Weighted Anderson clusters for a spin-½ Heisenberg branched chain with five sites and two pendant spins per cell

Each cell n ∈ ℤ has spins aₙ, bₙ, cₙ, dₙ and fₙ of length ½ (ħ = 1), and

H = Σₙ [aₙ·bₙ + aₙ·cₙ + cₙ·aₙ₊₁ + cₙ·dₙ + dₙ·fₙ].

Bound the ground-state energy per cell, e, by sharing each coupling among its copies in a finite cluster, equally and then optimally.

Gaps and percentage ranges come from the printed, rounded bounds, and the ranges are rounded outwards (lower ends down, upper ends up).

If the translates of K add up to H, then e is at least K's lowest level. All bounds are verified and rounded outwards. On the consecutive sites c₁, d₁, f₁, a₂, b₂, c₂ (written c₁…c₂), equal shares give

K = a₂·b₂ + a₂·c₂ + c₁·a₂ + c₁·d₁ + d₁·f₁.

The sectors of K begin at −1.896 for total spin 0 (5 multiplets), −2.188 for 1 (9), −0.857 for 2 (5) and 1.25 for 3 (1). So e ≥ −2.188.

On a₁…c₂, equal shares give

K = (1/2) (a₁·b₁ + a₂·b₂ + a₁·c₁ + a₂·c₂) + c₁·a₂ + c₁·d₁ + d₁·f₁.

The sectors of K begin at −2.025 for total spin 0 (14 multiplets), −2.214 for 1 (28), −1.632 for 2 (20), −0.674 for 3 (7) and 1.25 for 4 (1). So e ≥ −2.214.

The lowest multiplet has ⟨a₁·b₁⟩ = −0.68 and ⟨a₂·b₂⟩ = −0.35; ⟨a₁·c₁⟩ = −0.22 and ⟨a₂·c₂⟩ = −0.35. To first order, moving part of a positive coupling to a copy with a higher mean raises the level, though the joint optimum need not follow this for every copy. Optimizing and rounding gives

K = 0.15 a₁·b₁ + 0.85 a₂·b₂ + 0.35 a₁·c₁ + 0.65 a₂·c₂ + c₁·a₂ + c₁·d₁ + d₁·f₁.

The sectors of K begin at −2.095 for total spin 0, −2.1622 for 1, −1.896 for 2, −0.720 for 3 and 1.25 for 4. So e ≥ −2.163. This cluster's −2.162 in the table below uses the shares before rounding.

Matrix-product states of bond dimension χ give e ≤ −1.985 (χ = 2), −2.094 (χ = 4) and −2.099 (χ = 8 to 48). For 13 of the 35 clusters tried, picked by their results, the table has the lower bound with equal shares, that level's total spin, and the bound with optimized shares. A gap is the distance to −2.099 as a fraction of |e| ≈ 2.099.

cluster | spins | states | equal shares | total spin | gap | optimized | gap | time
c₁…c₂ | 6 | 64 | −2.188 | 1 | 4.2% | −2.188 | 4.2% | 0.01 s
b₁…c₂ | 7 | 128 | −2.188 | degenerate | 4.2% | −2.188 | 4.2% | 0.02 s
a₁…c₂ | 8 | 256 | −2.214 | 1 | 5.5% | −2.162 | 3.0% | 0.07 s
b₁…d₂ | 8 | 256 | −2.314 | degenerate | 10% | −2.188 | 4.2% | 0.04 s
c₁…f₂ | 8 | 256 | −2.162 | 1 | 3.0% | −2.162 | 3.0% | 0.02 s
d₁…a₃ | 8 | 256 | −2.518 | 0 | 20% | −2.475 | 18% | 0.04 s
f₁…b₃ | 8 | 256 | −2.267 | degenerate | 8.0% | −2.267 | 8.0% | 0.02 s
c₁…a₃ | 9 | 512 | −2.256 | ½ | 7.5% | −2.161 | 3.0% | 0.09 s
a₁…f₂ | 10 | 1024 | −2.226 | 1 | 6.1% | −2.151 | 2.5% | 0.07 s
c₁…c₃ | 11 | 2048 | −2.146 | 3/2 | 2.2% | −2.128 | 1.4% | 0.1 s
b₁…c₃ | 12 | 4096 | −2.146 | degenerate | 2.2% | −2.128 | 1.4% | 0.2 s
c₁…f₃ | 13 | 8192 | −2.134 | 3/2 | 1.7% | −2.123 | 1.1% | 0.4 s
c₁…a₄ | 14 | 16384 | −2.200 | 1 | 4.8% | −2.123 | 1.1% | 1 s

So −2.123 ≤ e ≤ −2.099. The lower bound comes from the row c₁…a₄, whose shares are listed below. Optimized, c₁…c₃ already beats the −2.134 of 13 spins with equal shares. The cluster d₁…a₃, which cuts c₁·a₂, c₁·d₁ on the left and a₃·b₃, a₃·c₃ on the right, leaves an optimized gap of 0.376, which is 6.0 times the 0.063 of c₁…f₂, which cuts a₁·c₁ on the left and c₂·a₃ on the right.

On c₁…a₄, the rounded shares below, listed from left to right, prove e ≥ −2.123. At the optimum, some state of the lowest level gives all copies of a term one mean. The means are uncertified.

term | copies' means at equal shares | new shares | common mean at the optimum | trial state
aₙ·bₙ | −0.53, −0.61 | 0.5, 0.5 | −0.502 | −0.521
aₙ·cₙ | −0.37, −0.28 | 0.6, 0.4 | −0.338 | −0.316
cₙ·aₙ₊₁ | −0.26, −0.20, −0.60 | 0.39, 0.6, 0.01 | −0.336 | −0.316
cₙ·dₙ | −0.42, −0.32, −0.22 | 0.17, 0.65, 0.18 | −0.325 | −0.322
dₙ·fₙ | −0.56, −0.62, −0.69 | 0.19, 0.62, 0.19 | −0.621 | −0.624

The classical energy is −1.25, so fluctuations deepen it by 67.9 to 69.9%. Linear spin-wave theory gives −1.9913, above [−2.123, −2.099].

With coupling J on dₙ·fₙ, the cluster a₁…c₂ has these rounded best shares. The upper bounds use χ ≤ 16.

J | equal-share bound | shares of aₙ·bₙ | aₙ·cₙ | e ≥ | e ≤
0.25 | −1.843 | 0.2, 0.8 | 0.6, 0.4 | −1.787 | −1.744
0.5 | −1.933 | 0.25, 0.75 | 0.5, 0.5 | −1.884 | −1.826
1.5 | −2.549 | 0.1, 0.9 | 0.2, 0.8 | −2.490 | −2.430
2 | −2.902 | 0.1, 0.9 | 0.2, 0.8 | −2.837 | −2.78099